Consistent marginals for a spin-(½, ½, 1) Heisenberg strip with three sites, three triangles and three squares per cell

Each cell n ∈ ℤ has spins aₙ, bₙ and cₙ of lengths ½, ½ and 1 (ħ = 1), and

H = Σₙ [aₙ·bₙ + aₙ·cₙ + 1.5 (aₙ·aₙ₊₁ + bₙ·cₙ + cₙ·aₙ₊₁) + bₙ·cₙ₊₁ + cₙ·bₙ₊₁].

Bound the ground-state energy per cell, e, by requiring a cluster's density matrix to look translation invariant.

Gaps and percentages come from the printed, rounded numbers, unless stated otherwise.

On the consecutive sites c₁, a₂, b₂, c₂, a₃, b₃, c₃ (written c₁…c₃), sharing each term equally among its copies gives

K = (1/2) (a₂·b₂ + a₃·b₃ + a₂·c₂ + a₃·c₃ + c₁·b₂ + c₂·b₃) + (3/2) a₂·a₃ + (3/4) (b₂·c₂ + b₃·c₃ + c₁·a₂ + c₂·a₃) + b₂·c₃,

whose translates add up to H. The lowest sectors of K begin at −3.870 for total spin 0 (13 multiplets), −4.0365 for 1 (30) and −3.695 for 2 (29). So e ≥ −4.037 (bounds are verified and rounded outwards). Averaged over translations, the true state has the same reduced density matrix (marginal) on c₁…c₂ and c₂…c₃, and minimizing ⟨K⟩ under that condition raises the bound to −3.676. To see what matters, each row below requires one more operator to have the same mean on all its copies in the cluster. Each was picked for its gain and simplicity, from up to 13 tried at that step.

operator | copies' means in the previous optimal density matrix | e ≥ | part of the full gain so far | lost if only this row is dropped (from unrounded values)
aₙ·cₙ | 0.01, −0.59 | −3.878 | 44% | 1%
{bₙ₊₁·cₙ, cₙ·cₙ₊₁} (anticommutator) | −0.73, −1.37 | −3.759 | 77% | under 0.1%
{cₙ·cₙ₊₁, cₙ₊₁·bₙ₊₁} (anticommutator) | −0.51, −1.21 | −3.723 | 87% | 3%
cₙ·aₙ₊₁ | −0.73, −0.46 | −3.716 | 89% | 6%
bₙ·cₙ | −0.66, −0.81 | −3.694 | 95% | 8%
{cₙ·cₙ₊₁, cₙ₊₁·aₙ₊₁} (anticommutator) | −1.253, −1.316 | −3.690 | 96% | 3%
cₙ·bₙ₊₁ | −0.515, −0.577 | −3.683 | 98% | 2%

The multipliers of these conditions add terms that cancel between translates. Rounded, they give the certificate

K′ = 0.5 a₂·b₂ + 0.5 a₃·b₃ + 0.7 a₂·c₂ + 0.3 a₃·c₃ + 1.5 a₂·a₃ + 1.3 b₂·c₂ + 0.2 b₃·c₃ + b₂·c₃ + 0.2 c₁·a₂ + 1.3 c₂·a₃ + 0.7 c₁·b₂ + 0.3 c₂·b₃ + 0.1 {c₁·c₂, c₂·b₂} − 0.1 {c₂·c₃, c₃·b₃} + 0.2 {c₁·c₂, c₂·a₂} − 0.2 {c₂·c₃, c₃·a₃}.

The multiplier of {bₙ₊₁·cₙ, cₙ·cₙ₊₁} rounds to zero. The lowest sectors of K′ begin at −3.383 for total spin 0, −3.6845 for 1 and −3.677 for 2. So e ≥ −3.685. The last row's −3.683 uses the multipliers before rounding, and the full −3.676 uses all the conditions, in separate certificates.

Matrix-product states of bond dimension χ give e ≤ −3.190 (χ = 2), −3.418 (χ = 4), −3.498 (χ = 8), −3.510 (χ = 16) and −3.511 (χ = 32). The best product state found has −2.475, so the correlation energy is about 1.036. The table's three lower bounds impose no condition, equal means for the terms of H, and equal marginals. The gap from the third to −3.511 is given relative to the correlation energy.

best cluster tried of each length | states | no condition | terms of H | marginals | gap | time
b₁…a₃ | 144 | −3.982 | −3.941 | −3.939 | 41% | 0.1 s
c₁…c₃ | 432 | −4.037 | −3.701 | −3.676 | 16% | 0.2 s
b₁…c₃ | 864 | −3.935 | −3.658 | −3.643 | 13% | 0.3 s
a₁…c₃ | 1728 | −3.949 | −3.649 | −3.643 | 13% | 0.6 s
c₁…c₄ | 5184 | −3.802 | −3.595 | −3.572 | 5.9% | 5 s

Hence −3.572 ≤ e ≤ −3.511. The lower bound comes from the marginals on c₁…c₄, by a separate certificate that is not printed. On c₁…c₄, operators outside H close 27% of the gap left at −3.595.

uncertified mean (a selection) | optimum on 7 spins | on 10 | trial state
aₙ·bₙ | 0.170 | 0.197 | 0.187
aₙ·cₙ | −0.541 | −0.469 | −0.410
aₙ·aₙ₊₁ | 0.093 | 0.138 | 0.126
bₙ·cₙ | −0.701 | −0.737 | −0.764
bₙ·cₙ₊₁ | −0.638 | −0.556 | −0.485
cₙ·aₙ₊₁ | −0.810 | −0.889 | −0.914
cₙ·bₙ₊₁ | −0.539 | −0.511 | −0.476
{bₙ₊₁·cₙ, cₙ·cₙ₊₁} | −1.164 | −1.171 | −1.173

The optimum has entropy 2.00 bits on c₁…c₃ but 2.57 on c₁…c₂, a drop that no translation-invariant state can have. On c₁…c₄ the drop is 0.66 bits.

With coefficient g on O = aₙ·bₙ + aₙ·cₙ + bₙ·cₙ₊₁ + cₙ·bₙ₊₁, equal marginals within a₁…c₃ and freshly optimized trial states with χ ≤ 16 give:

g | e ≥ | e ≤ | product state | gap | ⟨O⟩ at the optimum | in the trial state
0.25 | −3.0771 | −3.0730 | −1.7406 | 0.31% | 0.066 | 0.047
0.5 | −3.124 | −3.112 | −1.940 | 1.0% | −0.499 | −0.371
1 | −3.643 | −3.510 | −2.475 | 13% | −1.453 | −1.175
1.5 | −4.472 | −4.227 | −3.065 | 21% | −1.809 | −1.644
2 | −5.423 | −5.104 | −3.680 | 22% | −1.975 | −1.840